Two-electron density-matrix bounds for triplet FeO₂, (10e, 9o)

The model geometry, chosen for the triplet, is C2v, with these bond lengths in Å: each Fe–O 1.57. Angle: O1–Fe–O2 132°. H is the Coulomb Hamiltonian of 10 electrons in the 9 natural orbitals of a ³A₁ CASSCF/cc-pVDZ solution, with 16 inner orbitals (8 a₁, 3 b₁, 5 b₂) kept full. This finite model is defined by its integrals in double precision, and its lower bounds say nothing about the continuum.

Orbitals (C2v labels; main atomic weights; outer means beyond the valence shells):
1 (a₁): σ(Fe–O); O 2p 86%, Fe 3d 12%
2 (b₁): nonbonding; O 2p 98%
3 (b₂): σ(Fe–O); O 2p 54%, Fe 3d 45%
4 (a₂): π(Fe–O); O 2p 50%, Fe 3d 50%
5 (a₁): σ*(Fe–O); Fe 3d 76%, O 2p 12%
6 (a₁): Fe 3d
7 (a₂): π*(Fe–O); Fe 3d 50%, O 2p 49%
8 (b₂): σ*(Fe–O); Fe 3d 52%, O 2p 46%
9 (a₁): partly outer

The determinant Φ with occupations |222211000⟩ and unpaired spins up lies at −1411.8429 hartree. E is H's lowest triplet eigenvalue, in millihartree (mEh) from there, and −E will be called the correlation energy. How closely does each positivity condition bound E, and what does it forbid?

Energy bounds are rounded outwards (lower ones down, upper ones up). The gaps and percentages that follow come from the printed numbers, and are rounded down where marked ≥.

⟨H⟩ is linear in the one- and two-electron density matrices (the moments), so its minimum under conditions that every state obeys is a lower bound, here certified in interval arithmetic. The minimizing moments are called the optimum. With annihilators a, occupations n = a†a and their total N, ⟨B†B⟩ ≥ 0 for any linear combination B of monomials aa (D), a†a† (Q) or a†a (G). For aaa (T1) or a†aa (T2), the three-electron terms cancel in ⟨B†B + BB†⟩ ≥ 0. T2′ is ⟨B†B + CC†⟩ ≥ 0, where C is of type a†aa and B adds single annihilators to it. The moments are averaged over the triplet (Ψ's below, too), and obey the sum rules ⟨S²⟩ = 2 and ⟨X(N − 10)⟩ = 0 for X = 1 or a†a. So the 10 electrons form 14 singlet and 31 triplet pairs, and the 8 holes 9 and 19. The 498 distinct moments fill blocks of these sizes.
operators | A₁ | A₂ | B₁ | B₂
D, Q, spin 0 | 17 | 10 | 8 | 10
D, Q, spin 1 | 8 | 10 | 8 | 10
G, spin 0 | 25 | 20 | 16 | 20
G, spin 1 | 25 | 20 | 16 | 20
T1, spin 1/2 | 64 | 60 | 56 | 60
T1, spin 3/2 | 16 | 22 | 24 | 22
T2, spin 1/2 | 196 | 182 | 169 | 182
T2, spin 3/2 | 80 | 82 | 80 | 82

H couples Φ by V = 201 mEh to a function with occupations |112211110⟩ that lies Δ = 819 above it, so those two alone reach about Δ/2 − √(V² + Δ²/4) = −47. Full CI (1,856 ³A₁ functions) gives a state Ψ with the leading weights |222211000⟩ 0.706, |112211110⟩ 0.049, |222111100⟩ 0.028, |221111110⟩ 0.028, |222011200⟩ 0.025, |220211020⟩ 0.022 and occupations 1.865, 1.860, 1.847, 1.833, 1.007, 0.999, 0.307, 0.253, 0.028. Another triplet lies only about 65 mEh higher, so an optimum may resemble a mixture of states more than Ψ. Ψ proves E ≤ −288.08 and is numerically exact, so a lower bound's gap to that is its own slack. Among cheaper upper bounds, CISD (142 functions) gives −222, CISDT (612 functions) gives −264 and CISDTQ (1,308 functions) gives −285.8, with excitations counted by orbital occupations.

In the ladder, Pauli caps each spin orbital at one electron. An eigenvalue is the least value of a condition's mean square over B with coefficients of norm 1, and the last column has those below −10⁻⁵ of the next two conditions, at each optimum.
conditions | E ≥ | gap | gap over −E | seconds | eigenvalues
D | −6606 | 6317.92 | 2193% | 0.2 | Q −3.9, G −20
D+Pauli | −5959 | 5670.92 | 1969% | 0.2 | Q −1.0, G −6.3
DQ | −2593 | 2304.92 | 800% | 0.3 | G −2.7, T1 −0.49
DG | −376.0 | 87.92 | 31% | 0.5 | Q −0.14, T1 −0.14
DQG | −344.0 | 55.92 | 19% | 0.5 | T1 −0.040, T2 −0.064
DQG+T1 | −326.4 | 38.32 | 13% | 1.3 | T2 −0.034, T2′ −0.051
DQG+T2 | −310.3 | 22.22 | 7.7% | 6.5 | T1 −0.0036, T2′ −0.016
DQG+T1+T2 | −310.0 | 21.92 | 7.6% | 5.6 | T2′ −0.016
DQG+T1+T2′ | −298.08 | 10.00 | 3.5% | 7.9 | –

D alone lets orbital 1 [σ(Fe–O)] hold 4.72 electrons, and Pauli closes 10% of the D gap.

The D+Pauli optimum violates Q, for example on orbital 3 [σ(Fe–O)]. For B = a†₃↑a†₃↓, B†B = (1−n₃↑)(1−n₃↓) = 1 − n₃↑ − n₃↓ + n₃↑n₃↓ has the mean 0.033 in Ψ, but −0.998 in that optimum. In all, Q closes 59% of the D+Pauli gap. Imposing this inequality alone gains next to nothing.

The DQ optimum violates G, for example on orbitals 2 [nonbonding] and 8 [σ*(Fe–O)]. Take B₁ = a†₂↑a₂↓ and B₂ = a†₈↑a₈↓.
rounded mean of | Ψ | DQ
B₁†B₁ = (1−n₂↑)n₂↓ = n₂↓ − n₂↑n₂↓ | 0.047 | 0.409
B₂†B₂ = (1−n₈↑)n₈↓ = n₈↓ − n₈↑n₈↓ | 0.072 | 0.193
B₁†B₂ = a†₂↓a₂↑a†₈↑a₈↓ = a†₂↓a†₈↑a₈↓a₂↑ | −0.004 | −0.844
In the last column the cross term's size exceeds the Cauchy–Schwarz limit √(0.409×0.193) = 0.281. For B = B₁ + B₂, ⟨B†B⟩ = 0.409 + 0.193 − 2×0.844 = −1.086, against 0.111 in Ψ. In all, G closes 98% of the DQ gap. Imposing this 2×2 block alone gains next to nothing. All of G on these 2 orbitals gains next to nothing.

The DG optimum violates Q, for example on orbital 2 [nonbonding]. For B = a†₂↑a†₂↓, B†B = (1−n₂↑)(1−n₂↓) = 1 − n₂↑ − n₂↓ + n₂↑n₂↓ has the mean 0.023 in Ψ, but −0.037 in that optimum. In all, Q closes 36% of the DG gap. Imposing this inequality alone gives E ≥ −375.8, or 0.6% of the gain from Q.

The DQG optimum violates T1, for example on orbitals 2 [nonbonding], 4 [π(Fe–O)] and 7 [π*(Fe–O)]. Take B₁ = a₄↑a₂↓a₂↑ and B₂ = a₇↓a₇↑a₄↑ (braces are anticommutators).
rounded mean of | Ψ | DQG
{B₁†, B₁} = n₂↑n₂↓n₄↑ + (1−n₂↑)(1−n₂↓)(1−n₄↑) = 1 − n₂↑ − n₂↓ − n₄↑ + n₂↑n₂↓ + n₂↑n₄↑ + n₂↓n₄↑ | 0.809 | 0.831
{B₂†, B₂} = n₄↑n₇↑n₇↓ + (1−n₄↑)(1−n₇↑)(1−n₇↓) | 0.034 | 0.018
{B₁†, B₂} = [n₄↑ + (1−n₄↑)]a†₂↑a†₂↓a₇↓a₇↑ = a†₂↑a†₂↓a₇↓a₇↑ | −0.111 | −0.166
In the last column the cross term's size exceeds the Cauchy–Schwarz limit √(0.831×0.018) = 0.122. For B = B₁ + 4B₂, ⟨B†B + BB†⟩ = 0.831 + 16×0.018 − 8×0.166 = −0.209, against 0.465 in Ψ. In all, T1 closes 31% of the DQG gap. Imposing this 2×2 block alone gains next to nothing. All of T1 on these 3 orbitals gives E ≥ −343.5, or 2.8% of the gain from T1.

The DQG optimum violates T2, for example on orbitals 4 [π(Fe–O)], 6 [Fe 3d] and 7 [π*(Fe–O)]. Take B₁ = a†₆↓a₆↑a₄↑ and B₂ = a†₄↓a₇↑a₄↑.
rounded mean of | Ψ | DQG
{B₁†, B₁} = n₄↑n₆↑(1−n₆↓) + (1−n₄↑)(1−n₆↑)n₆↓ = n₆↓ + n₄↑n₆↑ − n₄↑n₆↓ − n₆↑n₆↓ | 0.490 | 0.462
{B₂†, B₂} = n₄↑(1−n₄↓)n₇↑ + (1−n₄↑)n₄↓(1−n₇↑) | 0.032 | 0.014
{B₁†, B₂} = −[n₄↑ + (1−n₄↑)]a†₄↓a†₆↑a₇↑a₆↓ = −a†₄↓a†₆↑a₇↑a₆↓ | −0.070 | −0.121
In the last column the cross term's size exceeds the Cauchy–Schwarz limit √(0.462×0.014) = 0.080. For B = B₁ + 3B₂, ⟨B†B + BB†⟩ = 0.462 + 9×0.014 − 6×0.121 = −0.138, against 0.358 in Ψ. In all, T2 closes 60% of the DQG gap. Imposing this 2×2 block alone gives E ≥ −343.8, or 0.6% of the gain from T2. All of T2 on these 3 orbitals gives E ≥ −342.7, or 3.9% of that gain.

The DQG+T1 optimum violates T2, for example on orbitals 2 [nonbonding], 4 [π(Fe–O)], 6 [Fe 3d] and 7 [π*(Fe–O)]. Take B₁ = a†₆↓a₆↑a₄↑, B₂ = a†₂↓a₄↑a₂↑ and B₃ = a†₄↓a₇↑a₄↑.
rounded mean of | Ψ | DQG+T1
{B₁†, B₁} = n₄↑n₆↑(1−n₆↓) + (1−n₄↑)(1−n₆↑)n₆↓ = n₆↓ + n₄↑n₆↑ − n₄↑n₆↓ − n₆↑n₆↓ | 0.4903 | 0.4696
{B₂†, B₂} = n₂↑(1−n₂↓)n₄↑ + (1−n₂↑)n₂↓(1−n₄↑) | 0.0387 | 0.0675
{B₃†, B₃} = n₄↑(1−n₄↓)n₇↑ + (1−n₄↑)n₄↓(1−n₇↑) | 0.0320 | 0.0243
{B₁†, B₂} = −[n₄↑ + (1−n₄↑)]a†₂↓a†₆↑a₆↓a₂↑ = −a†₂↓a†₆↑a₆↓a₂↑ | 0.0137 | 0.0058
{B₁†, B₃} = −[n₄↑ + (1−n₄↑)]a†₄↓a†₆↑a₇↑a₆↓ = −a†₄↓a†₆↑a₇↑a₆↓ | −0.0705 | −0.1043
{B₂†, B₃} = −[n₄↑ + (1−n₄↑)]a†₂↑a†₄↓a₇↑a₂↓ = −a†₂↑a†₄↓a₇↑a₂↓ | −0.0166 | −0.0217
For B = B₁ + B₂ + 4B₃, the last column gives ⟨B†B + BB†⟩ = 0.4696 + 0.0675 + 16×0.0243 + 2×0.0058 − 8×0.1043 − 8×0.0217 = −0.0705, against 0.3716 in Ψ. In all, T2 closes 43% of the DQG+T1 gap. Imposing this 3×3 block alone gains next to nothing. All of T2 on these 4 orbitals gives E ≥ −325.4, or 6.1% of the gain from T2.

T2′ closes 54% of the DQG+T1+T2 gap. Its eigenvalue −0.016 at that optimum belongs to B = 0.72 a₄↑ − 0.32 a₇↑ − 0.21 n₂↓a₄↑ − 0.15 n₂↑a₄↑ − 0.14 n₇↑a₄↑ + …

The optima's moments, here and above, are uncertified. In this selection, n with no arrow counts both spins, and S is an orbital's spin.
rounded mean of | Ψ | DQG+T1+T2′ | DQG+T1 | DQG | DQ
n₁ | 1.865 | 1.855 | 1.842 | 1.846 | 1.580
n₂ | 1.860 | 1.847 | 1.806 | 1.809 | 1.171
n₃ | 1.847 | 1.834 | 1.832 | 1.825 | 1.213
n₄ | 1.833 | 1.825 | 1.816 | 1.811 | 1.188
n₅ | 1.007 | 1.010 | 1.035 | 1.030 | 1.228
n₆ | 0.999 | 0.999 | 1.002 | 1.012 | 1.031
n₇ | 0.307 | 0.326 | 0.334 | 0.318 | 0.865
n₈ | 0.253 | 0.270 | 0.294 | 0.297 | 0.821
n₉ | 0.028 | 0.034 | 0.039 | 0.053 | 0.901
a†₇↑a†₇↓a₄↓a₄↑ | −0.155 | −0.158 | −0.187 | −0.184 | −0.226
a†₈↑a†₈↓a₃↓a₃↑ | −0.148 | −0.154 | −0.176 | −0.181 | −0.277
a†₇↑a†₇↓a₂↓a₂↑ | −0.111 | −0.119 | −0.135 | −0.166 | −0.040
S₅·S₆ | 0.239 | 0.237 | 0.226 | 0.236 | 0.028
S₂·S₇ | −0.051 | −0.046 | −0.047 | −0.048 | 0.374

So −298.08 ≤ E ≤ −288.08. CISD provably holds at least 222/344.0 ≥ 64.5% of the correlation energy by DQG, and 222/298.08 ≥ 74.4% by DQG+T1+T2′.